19 + 4 unequal charges on the sphere S³ with the Riesz repulsion 1/r²

23 classical particles lie on the unit sphere in ℝ⁴: 19 of kind A with charge q = 1 and 4 of kind B with charge q = 2. A pair at chord distance r has the energy qq′ times 1/r². Enclose the lowest total energy E₀.

Bounds are rounded outwards (lower ones down, upper ones up). Unless stated otherwise, gaps come from the printed bounds.

With t = x·y = 1 − r²/2, two unit charges have f(t) = 1/(2 − 2t). The zonal polynomials of S³ are P₁ = t, P₂ = (4t² − 1)/3, P₃ = 2t³ − t, P₄ = (16t⁴ − 12t² + 1)/5, … By the addition theorem, Σ_ij z_i z_j P_k(t_ij) ≥ 0 for any weights z.

First take z = q. Then any h = Σ c_k P_k ≤ f with c₁, c₂, … ≥ 0 gives E₀ ≥ [729c₀ − 35h(1)]/2, as Σq = 27 and Σq² = 35. That is the Delsarte–Yudin problem for M = 729/35 ≈ 20.829 equal particles. If their low multipoles vanished, a particle's partners would have Σ t^j = M⟨t^j⟩ − 1, with the uniform average ⟨t^j⟩, that is −1, 4.2071, −1, 1.6036, −1, 0.6272, … The best h of degree m touches f at the nodes t of their Gauss or Radau rule, with weights w, and proves 17.5 Σ w f. The table uses the unrounded t and w.
m | t (w) | f(t) | lower bound
1 | −0.050 (19.83) | 0.4760 | 165.1
2 | −1 (3.74), 0.170 (16.09) | 0.2500, 0.6027 | 186.0
3 | −0.555 (8.96), 0.365 (10.87) | 0.3216, 0.7877 | 200.25
4 | −1 (1.08), −0.398 (9.52), 0.419 (9.23) | 0.2500, 0.3577, 0.8608 | 203.32
5 | −0.932 (1.5), −0.370 (9.28), 0.424 (9.05) | 0.2588, 0.3649, 0.8682 | 203.51

A single h touches f at the same t for all pairs, whatever their charges. Instead give pairs of the kinds a and b their own h_ab = c_ab + Σ G_k[a, b] P_k ≤ f. If the matrices G_k are positive semidefinite, each multipole term T_k = ½ Σ_ij q_i q_j G_k[a_i, a_j] P_k(t_ij) is nonnegative, and E is a constant plus Σ_pairs qq′(f − h_ab) + Σ T_k. A certificate of degree 4, checked in interval arithmetic, is
h_AA = 0.69729 + 0.8956 P₁ + 0.7372 P₂ + 0.4512 P₃ + 0.1623 P₄
h_AB = 0.67761 + 0.8125 P₁ + 0.611 P₂ + 0.3205 P₃ + 0.0927 P₄
h_BB = 0.65538 + 0.7372 P₁ + 0.5065 P₂ + 0.2277 P₃ + 0.053 P₄
The G_k pass an exact positivity test, with determinants 8.0×10⁻⁵, 7.1×10⁻⁵, 1.8×10⁻⁵, 8.6×10⁻⁶. The constant is qq′c_ab for each pair, less ½q² Σ_k G_k[a, a] for each particle:
E₀ ≥ 171 × 0.69729 + 152 × 0.67761 + 24 × 0.65538 − 9.5 × 2.2463 − 8 × 1.5244 = 204.42738.

Semidefinite programs give the best certificates. The middle columns are the dual optimum's nearest shell with at least 0.05 partners, as t (partners), and are uncertified.
degree | A around A | A around B | B around B | lower bound | seconds
1 | −0.028 (18) | −0.067 (19) | −0.106 (3) | 165.2 | 0.08
2 | 0.205 (14.11) | 0.145 (16.6) | 0.08 (1.85) | 186.2 | 0.1
4 | 0.489 (7.59) | 0.363 (10.03) | 0.226 (1.44) | 204.44 | 0.2
5 | 0.508 (6.69) | 0.379 (10.44) | 0.223 (0.83) | 205.227 | 0.2
6 | 0.506 (6.77) | 0.382 (10.19) | 0.239 (0.91) | 205.238 | 0.3
10 | 0.508 (6.9) | 0.383 (9.48) | 0.233 (1.49) | 205.264 | 0.5
18 | 0.508 (7.01) | 0.383 (9.1) | 0.235 (1.77) | 205.266 | 1.0

The best of 800 numerical descents has its nearest pairs in these ranges (up to four in a row).
pairs | t (partners) | energy of all such pairs
A around A | 0.6 to 0.42 (7.16), 0.14 to 0.12 (0.42), 0.01 to −0.47 (7.89), −0.56 (0.21) | 109.607
A around B | 0.51 to 0.47 (0.75), 0.41 to 0.35 (6.5), 0.08 to 0.03 (0.5), −0.09 to −0.21 (1.5) | 81.225
B around B | 0.3 to 0.26 (2.5), −0.75 (0.5) | 15.053
So 205.266 ≤ E₀ ≤ 205.885. Relative to the correlation energy (the 141.1 saved over random positions), the gap is 1.7% with a single h of degree 5, and with matrices 29% at degree 1, 14% at 2, 1.0% at 4, 0.47% at 5, 0.46% at 6, 0.44% at 10 and 0.44% at 18.

From unrounded values, the last gap comes from f − h on AA pairs (28%), f − h on AB pairs (25%), T₅ (18%), T₄ (9%) and other terms, each no larger (20% in all). In the degree-18 certificate, the top eigenvectors of G₁, G₂, …, times the charges, weight a B 1.78, 1.59, 1.32, 0.95, 0.33 times as much as an A, against the charge ratio 2.